Anticommuting sets for the transverse-field Ising model on an infinite diamond chain

Each site has a spin ½ with Pauli matrices X, Y, Z, and a string is a product of these. H is the sum of h over all shifts of the site numbers by multiples of 3. Enclose the ground-state energy per cell, e₀, for
  (a) h = −Z₁Z₂ − Z₁Z₃ + Z₂Z₃ − Z₂Z₄ + 2Z₃Z₄ − X₁ − 2X₂ − 4X₃
  (b) h = Z₁Z₂ + Z₁Z₃ + 4Z₂Z₃ + Z₂Z₄ + 4Z₃Z₄ − 4X₁ − 2X₂ − 2X₃
  (c) h = −Z₁Z₂ − Z₁Z₃ − Z₂Z₃ − 2Z₂Z₄ − 2Z₃Z₄ − 2X₁ − 4X₂ − 4X₃

Bounds are rounded outwards (lower ones down, upper ones up). Percentages come from the rounded numbers as printed.

(a) Giving each term its own lowest eigenvalue, e₀ ≥ −13. After averaging the state over shifts, a string and its shifts have the same mean. These terms anticommute:
  Z₁Z₂ with X₁, X₂
  Z₁Z₃ with X₁, X₃
  Z₂Z₃ with X₂, X₃
  Z₂Z₄ with X₂, X₄
  Z₃Z₄ with X₃, X₄
A sum Σ aP of mutually anticommuting strings squares to Σ a², so it is at least −√(Σ a²). Splitting the terms into such groups,
  −X₁ − Z₁Z₂ ≥ −√(1 + 1) = −√2
  −2X₂ + Z₂Z₃ ≥ −√(4 + 1) = −√5
  −4X₃ + 2Z₃Z₄ ≥ −√(16 + 4) = −2√5
  −Z₁Z₃ − Z₂Z₄ ≥ −2 (term by term)
and e₀ ≥ −2 − √2 − 3√5 ≥ −10.1225.

Putting a = ⟨P⟩ gives Σ⟨P⟩² ≤ 1 on any such set. These inequalities can be added with weights, even where the sets overlap. The weighted sets
  3 × {Z₁Z₂, X₁}
  3 × {Z₁Z₃, X₃}
  2 × {Z₂Z₃, X₂}
  1 × {Z₂Z₃, X₃}
  3 × {Z₂Z₄, X₂}
  6 × {Z₃Z₄, X₃}
add up to 3⟨Z₁Z₂⟩² + 3⟨Z₁Z₃⟩² + 3⟨Z₂Z₃⟩² + 3⟨Z₂Z₄⟩² + 6⟨Z₃Z₄⟩² + 3⟨X₁⟩² + 5⟨X₂⟩² + 10⟨X₃⟩² ≤ 18. By Cauchy–Schwarz, with each squared coupling divided by its coefficient in that sum,
  ⟨h⟩² ≤ 18·(1/3 + 1/3 + 1/3 + 1/3 + 4/6 + 1/3 + 4/5 + 16/10) = 426/5,
so e₀ ≥ −9.2304.

For an upper bound, start from the state with X₁ = X₂ = X₃ = 1, repeated every three sites. With c = cos θ and s = sin θ, U = exp(iθG/2) has U†PU = cP + i·sPG if P anticommutes with G. Apply U, with all its repeats, in turn for
  G = Z₃Y₄, c₁ = 12/13, s₁ = −5/13
  G = Y₂Z₄, c₂ = 12/13, s₂ = 5/13
  G = Z₁Y₂, c₃ = 24/25, s₃ = 7/25
Only products of the fixed strings have nonzero means in the starting state, so ⟨Z₁Z₂⟩ = c₂s₃ = 84/325, ⟨Z₁Z₃⟩ = 0, ⟨Z₂Z₃⟩ = s₁s₂c₃ = −24/169, ⟨Z₂Z₄⟩ = s₂c₃ = 24/65, ⟨Z₃Z₄⟩ = s₁ = −5/13, ⟨X₁⟩ = c₁c₂c₃ = 3456/4225, ⟨X₂⟩ = c₂c₃ = 288/325, ⟨X₃⟩ = c₁ = 12/13. This gives ⟨h⟩ = −84/325 − 24/169 − 24/65 + 2·(−5/13) − 3456/4225 − 2·(288/325) − 4·(12/13) = −2542/325 ≤ −7.8215.

Hence −9.2304 ≤ e₀ ≤ −7.8215, a gap of 18% of the trial energy's depth below the spectrum's mean (at 0). A ring of 12 sites gives −7.940 (uncertified).

(b) Term by term, e₀ ≥ −19. Grouping the terms,
  −2X₂ + Z₁Z₂ ≥ −√(4 + 1) = −√5
  −2X₃ + 4Z₂Z₃ ≥ −√(4 + 16) = −2√5
  −4X₄ + 4Z₃Z₄ ≥ −√(16 + 16) = −4√2
  Z₁Z₃ + Z₂Z₄ ≥ −2 (term by term)
and e₀ ≥ −2 − 4√2 − 3√5 ≥ −14.3651.

The weighted sets
  2 × {Z₁Z₂, X₁}
  2 × {Z₁Z₃, X₁}
  6 × {Z₂Z₃, X₂}
  2 × {Z₂Z₃, X₃}
  2 × {Z₂Z₄, X₄}
  3 × {Z₃Z₄, X₃}
  5 × {Z₃Z₄, X₄}
add up to 2⟨Z₁Z₂⟩² + 2⟨Z₁Z₃⟩² + 8⟨Z₂Z₃⟩² + 2⟨Z₂Z₄⟩² + 8⟨Z₃Z₄⟩² + 11⟨X₁⟩² + 6⟨X₂⟩² + 5⟨X₃⟩² ≤ 22. By Cauchy–Schwarz,
  ⟨h⟩² ≤ 22·(1/2 + 1/2 + 16/8 + 1/2 + 16/8 + 16/11 + 4/6 + 4/5) = 2779/15,
so e₀ ≥ −13.6113.

For an upper bound, start from the state with X₁ = X₂ = X₃ = 1, repeated every three sites. Apply U, with all its repeats, in turn for
  G = Z₂Y₃, c₁ = 21/29, s₁ = −20/29
  G = Z₃Y₄, c₂ = 15/17, s₂ = −8/17
Then ⟨Z₁Z₂⟩ = ⟨Z₁Z₃⟩ = 0, ⟨Z₂Z₃⟩ = s₁ = −20/29, ⟨Z₂Z₄⟩ = s₁s₂ = 160/493, ⟨Z₃Z₄⟩ = s₂ = −8/17, ⟨X₁⟩ = c₂ = 15/17, ⟨X₂⟩ = c₁ = 21/29, ⟨X₃⟩ = c₁c₂ = 315/493. This gives ⟨h⟩ = 4·(−20/29) + 160/493 + 4·(−8/17) − 4·(15/17) − 2·(21/29) − 2·(315/493) = −5212/493 ≤ −10.5720.

Hence −13.6113 ≤ e₀ ≤ −10.5720, a gap of 29% of the trial energy's depth below the spectrum's mean (at 0). A ring of 12 sites gives −10.629.

(c) Term by term, e₀ ≥ −17. Grouping the terms,
  −2X₁ − Z₁Z₂ ≥ −√(4 + 1) = −√5
  −4X₂ − 2Z₂Z₄ ≥ −√(16 + 4) = −2√5
  −4X₃ − 2Z₃Z₄ ≥ −√(16 + 4) = −2√5
  −Z₁Z₃ − Z₂Z₃ ≥ −2 (term by term)
and e₀ ≥ −2 − 5√5 ≥ −13.1804.

The weighted sets
  3 × {Z₁Z₂, X₁}
  1 × {Z₁Z₃, X₁}
  2 × {Z₁Z₃, X₃}
  2 × {Z₂Z₃, X₂}
  1 × {Z₂Z₃, X₃}
  6 × {Z₂Z₄, X₂}
  5 × {Z₃Z₄, X₃}
add up to 3⟨Z₁Z₂⟩² + 3⟨Z₁Z₃⟩² + 3⟨Z₂Z₃⟩² + 6⟨Z₂Z₄⟩² + 5⟨Z₃Z₄⟩² + 4⟨X₁⟩² + 8⟨X₂⟩² + 8⟨X₃⟩² ≤ 20. By Cauchy–Schwarz,
  ⟨h⟩² ≤ 20·(1/3 + 1/3 + 1/3 + 4/6 + 4/5 + 4/4 + 16/8 + 16/8) = 448/3,
so e₀ ≥ −8√21/3 ≥ −12.2203.

For an upper bound, take the state (unnormalized, with Z = 1 on ↑), repeated every three sites:
  4|↑↑↑⟩ + |↑↑↓⟩ + 2|↑↓↑⟩ + |↑↓↓⟩ + 2|↓↑↑⟩ + |↓↑↓⟩ + |↓↓↑⟩ + |↓↓↓⟩ on sites 2, 3 and 4, with ⟨X₂⟩ = ⟨X₃⟩ = 24/29, ⟨Z₂⟩ = ⟨Z₃⟩ = ⟨Z₂Z₄⟩ = ⟨Z₃Z₄⟩ = 15/29, ⟨X₄⟩ = 18/29, ⟨Z₄⟩ = 21/29, ⟨Z₂Z₃⟩ = 9/29
A term's mean is the product of its parts' means in the blocks. This gives ⟨h⟩ = −(21/29)·(15/29) − (21/29)·(15/29) − 9/29 − 2·(15/29) − 2·(15/29) − 2·(18/29) − 4·(24/29) − 4·(24/29) = −9243/841 ≤ −10.9904.

Hence −12.2203 ≤ e₀ ≤ −10.9904, a gap of 11% of the trial energy's depth below the spectrum's mean (at 0). A ring of 12 sites gives −11.192.